Temple's bound for an excited level of H₅⁴⁺ as a square pyramid

Nuclei 1–4 (charge 1) are at height z = 0, 2.1 from the z axis, at azimuths 0°, 90°, 180° and 270°; nucleus 5 (charge 1) is at (0,0,1.8). They are held fixed. An electron in ℝ³, at distances r₁, …, r₅ from them, has H = −½Δ − 1/r₁ − … − 1/r₅ in atomic units. We enclose the lowest level E that transforms like x²−y² under C₄v, about the centroid, from a trial function's mean ⟨H⟩ and variance σ².

Bounds are rounded outwards (lower ones down, upper ones up), and gaps come from the printed numbers. Each basis's ⟨H⟩ and Eckart's numerator are rounded up, and ρ and Eckart's denominator down.

The point group C₄v makes the sites within {1–4} equivalent. The distances, which the sums use unrounded, are
site | to 1 | to 2 | to 3 | to 4 | to 5 | others' charge/distance, summed
1 | 0 | 2.97 | 4.2 | 2.97 | 2.77 | 1.27
5 | 2.77 | 2.77 | 2.77 | 2.77 | 0 | 1.45

All trial functions below have E's symmetry. If ρ is at most the next level of that symmetry, then ⟨(H−E)(H−ρ)⟩ ≥ 0, so E ≥ ⟨H⟩ − σ²/(ρ − ⟨H⟩) once ⟨H⟩ < ρ. Birman–Schwinger with N Sturmian shells on each of the 5 sites and a bounded tail certifies these floors under the first three such levels:
N | lowest | second | third | time
2 | −2.71 | −1.67 | −1.64 | 10 ms
4 | −1.69 | −0.917 | −0.844 | 10 ms
6 | −1.54 | −0.794 | −0.749 | 20 ms
8 | −1.51 | −0.777 | −0.737 | 30 ms
12 | −1.49 | −0.771 | −0.732 | 0.2 s
18 | −1.484 | −0.7691 | −0.7307 | 2.9 s
So take ρ = −0.77.

As a first trial function u, add up
5e^(−0.2rᵢ²) + 10e^(−rᵢ²) + 4e^(−6rᵢ²) for i = 1,3, and its negative for i = 2,4.
With T = −½Δ and V = T − H, normalized u has ⟨T⟩ = 1.050, ⟨V⟩ = 2.511, ‖Tu‖² = 2.351, 2⟨Tu,Vu⟩ = 7.751 and ⟨V²⟩ = 7.913. So ⟨H⟩ is in [−1.461, −1.460] and σ² = ‖Hu‖² − ⟨H⟩² ≈ 2.351 − 7.751 + 7.913 − 2.133, from unrounded integrals, is at most 0.381, which gives E ≥ −1.461 − 0.381/0.69 ≥ −2.02.

Now give each site Gaussians with exponents 0.02×2.5ʲ, j = 0–32 for s, 0–16 for p, 0–7 for d and 2–5 for f, and keep their combinations of that symmetry; the interval integrals take 4.3 s. Temple uses the Ritz vector, and Lehmann's bound is Temple's maximized over the basis, which grows in j or in angular momentum, whichever gives the smaller σ². The split is the percentage of σ² within 0.08 of a site, from 0.08 to 0.8, and beyond 0.8 (uncertified).
basis | size | ⟨H⟩ | σ² ≤ | split | Temple | Lehmann | its gap/(−E)
s, j≤4 | 5 | −1.437 | 0.538 | 38/53/9 | −2.25 | −1.69 | 17%
s, j≤7 | 8 | −1.473 | 0.268 | 84/13/3 | −1.86 | −1.64 | 11%
s, j≤11 | 12 | −1.4741 | 0.0586 | 82/3/15 | −1.558 | −1.532 | 3.9%
s, j≤16 | 17 | −1.4741 | 0.0156 | 32/11/57 | −1.497 | −1.492 | 1.2%
sp, j≤16 | 51 | −1.48077 | 0.00678 | 72/4/24 | −1.4904 | −1.4894 | 0.58%
sp, j≤21 | 56 | −1.48077 | 0.00241 | 22/10/68 | −1.4842 | −1.4837 | 0.20%
spd, j≤21 | 88 | −1.481436 | 0.000667 | 75/4/21 | −1.48238 | −1.48228 | 0.057%
spd, j≤26 | 93 | −1.481436 | 0.000223 | 24/13/63 | −1.48175 | −1.48170 | 0.018%
spdf, j≤26 | 113 | −1.4814613 | 6.26×10⁻⁵ | 80/4/16 | −1.481550 | −1.481545 | 0.0056%
spdf, j≤32 | 119 | −1.4814613 | 1.60×10⁻⁵ | 23/15/62 | −1.481484 | −1.481481 | 0.0013%
In the last row Temple's bound is 1.60×10⁻⁵/0.711 ≈ 2.3×10⁻⁵ under ⟨H⟩, and beats the Sturmian floor −1.484.

Raising the top exponent from 12 to 477 divides σ² by 4.6 and lifts Temple's bound by 0.30, while the unrounded ⟨H⟩ moves by 0.0009. In the row s, j≤4, Lehmann's vector cuts Temple's error, measured from −1.4814613, 3.7-fold although only 32% of it is the wanted state; 17% is the last row's second Ritz state, at −0.768.

Leaving out some of the 119 functions moves the two unrounded bounds as follows:
left out | ⟨H⟩ rises by | Lehmann falls by
j>11 | 3.7×10⁻⁶ | 0.013
exponents up to 0.05 | 6.4×10⁻⁷ | 1.1×10⁻⁶
p | 0.00070 | 0.0017
d | 0.00034 | 0.00086
f | 2.4×10⁻⁵ | 0.00016
those on {1–4} | 0.23 | 0.21
those on {5} | 2.6×10⁻⁵ | 0.00018

The second level's floor from N = 2, −1.67, is under E itself and can't serve as ρ. With ρ = −0.917 from N = 4, Temple's last gap would be 2.8×10⁻⁵ in place of 2.3×10⁻⁵. Lehmann's method with two levels under ρ = −0.731 gives E ≥ −1.481480. Its floor for the second level of this symmetry is no better than the Sturmian one, which, with the second Ritz value, puts that level in [−0.76910, −0.76849], which is [0.71236, 0.71299] above E. By Eckart's inequality, at most (⟨H⟩ − E)/(ρ − E) ≤ 1.9×10⁻⁵/0.711 ≤ 2.7×10⁻⁵ of the last Ritz vector's squared norm lies outside the true state. Altogether −1.48148 ≤ E ≤ −1.4814613.